A polyomino of 13 squares in the magnetic field B = 1.5

■ · · ■ ■
■ ■ ■ ■ ·
■ ■ ■ · ·
■ ■ ■ · ·

These unit squares have the origin at the picture's lower left corner. Bound the lowest eigenvalue λ₁ of the continuum (−i∇ − A)², with curl A = B and hard walls.

Bounds, including that on |A|, are rounded outwards (lower ones down, upper ones up). Percentages come from the printed bounds.

The flux is 1.5×13/2π = 3.10 quanta. Take A = B(0.1x − 0.5y + 1, 0.5x − 0.1y − 0.7).

hull corner | A/B | squared
(0, 4) | (−1, −1.1) | 2.21
(0, 0) | (1, −0.7) | 1.49
(3, 0) | (1.3, 0.8) | 2.33
(5, 3) | (0, 1.5) | 2.25
(5, 4) | (−0.5, 1.4) | 2.21

So |A| ≤ 1.53B, and by the triangle inequality no √λₙ moves faster than 1.53 per unit of B. If the bound so carried for level n exceeds Ritz value n − 1, Lehmann–Goerisch restores tight lower bounds below n. Each step thus spends at least one level. At B = 0, where Lehmann–Goerisch starts the chain from Liu's bound on a higher level, 2.1487 ≤ λ₁ ≤ 2.1488. Each row carries one bound to the next field, checks it against the Ritz value below it, and encloses λ₁ there.

at the old B | new B | carried bound | Ritz | λ₁
λ₂₆ ≥ 33.08 | 0.04 | (√33.08 − 0.0612)² ≥ 32.37 | λ₂₅ ≤ 31.80 | 2.148 to 2.150
λ₂₅ ≥ 31.52 | 0.09 | (√31.52 − 0.0765)² ≥ 30.66 | λ₂₄ ≤ 30.21 | 2.149 to 2.150
λ₂₃ ≥ 29.61 | 0.11 | (√29.61 − 0.0306)² ≥ 29.27 | λ₂₂ ≤ 28.87 | 2.150 to 2.151
λ₂₂ ≥ 28.66 | 0.12 | (√28.66 − 0.0153)² ≥ 28.49 | λ₂₁ ≤ 28.12 | 2.150 to 2.151
λ₂₀ ≥ 27.52 | 0.21 | (√27.52 − 0.1377)² ≥ 26.09 | λ₁₉ ≤ 25.97 | 2.155 to 2.156
λ₁₉ ≥ 25.71 | 0.23 | (√25.71 − 0.0306)² ≥ 25.40 | λ₁₈ ≤ 25.22 | 2.156 to 2.157
λ₁₈ ≥ 25.06 | 0.42 | (√25.06 − 0.2907)² ≥ 22.23 | λ₁₇ ≤ 22.07 | 2.174 to 2.175
λ₁₇ ≥ 21.92 | 0.46 | (√21.92 − 0.0612)² ≥ 21.35 | λ₁₆ ≤ 21.15 | 2.179 to 2.180
λ₁₆ ≥ 21.09 | 0.59 | (√21.09 − 0.1989)² ≥ 19.30 | λ₁₅ ≤ 19.19 | 2.199 to 2.200
λ₁₃ ≥ 18.79 | 0.67 | (√18.79 − 0.1224)² ≥ 17.74 | λ₁₂ ≤ 17.59 | 2.214 to 2.215
λ₁₂ ≥ 17.52 | 0.79 | (√17.52 − 0.1836)² ≥ 16.01 | λ₁₁ ≤ 15.85 | 2.239 to 2.240
λ₁₁ ≥ 15.82 | 0.93 | (√15.82 − 0.2142)² ≥ 14.16 | λ₁₀ ≤ 14.00 | 2.274 to 2.275
λ₁₀ ≥ 13.95 | 1.02 | (√13.95 − 0.1377)² ≥ 12.94 | λ₉ ≤ 12.82 | 2.299 to 2.300
λ₉ ≥ 12.76 | 1.07 | (√12.76 − 0.0765)² ≥ 12.21 | λ₈ ≤ 12.14 | 2.314 to 2.315
λ₈ ≥ 12.08 | 1.14 | (√12.08 − 0.1071)² ≥ 11.34 | λ₇ ≤ 11.27 | 2.336 to 2.337
λ₇ ≥ 11.17 | 1.22 | (√11.17 − 0.1224)² ≥ 10.36 | λ₆ ≤ 10.21 | 2.363 to 2.364
λ₆ ≥ 10.14 | 1.35 | (√10.14 − 0.1989)² ≥ 8.912 | λ₅ ≤ 8.732 | 2.410 to 2.411
λ₅ ≥ 8.645 | 1.5 | (√8.645 − 0.2295)² ≥ 7.348 | λ₄ ≤ 7.239 | 2.47072 to 2.47080

After 18 steps with 1761 quintic functions (8.6 s), 2.47072 ≤ λ₁ ≤ 2.47080, a width of 0.025% of the magnetic shift, which is about 2.47080 − 2.1487 = 0.3221. Also 4.375 ≤ λ₂ ≤ 4.376 and 6.750 ≤ λ₃ ≤ 6.758. The Landau bound λ₁ ≥ B reaches 61% of λ₁, and the diamagnetic bound, which is the field-free 2.1487, reaches 87%. Uncertified, the field-free state has the position covariance C ≈ [0.307, 0.001; 0.001, 0.306], so its shift B² det C/tr C ≈ 0.345 in the best linear gauge is 1.07 times the true one.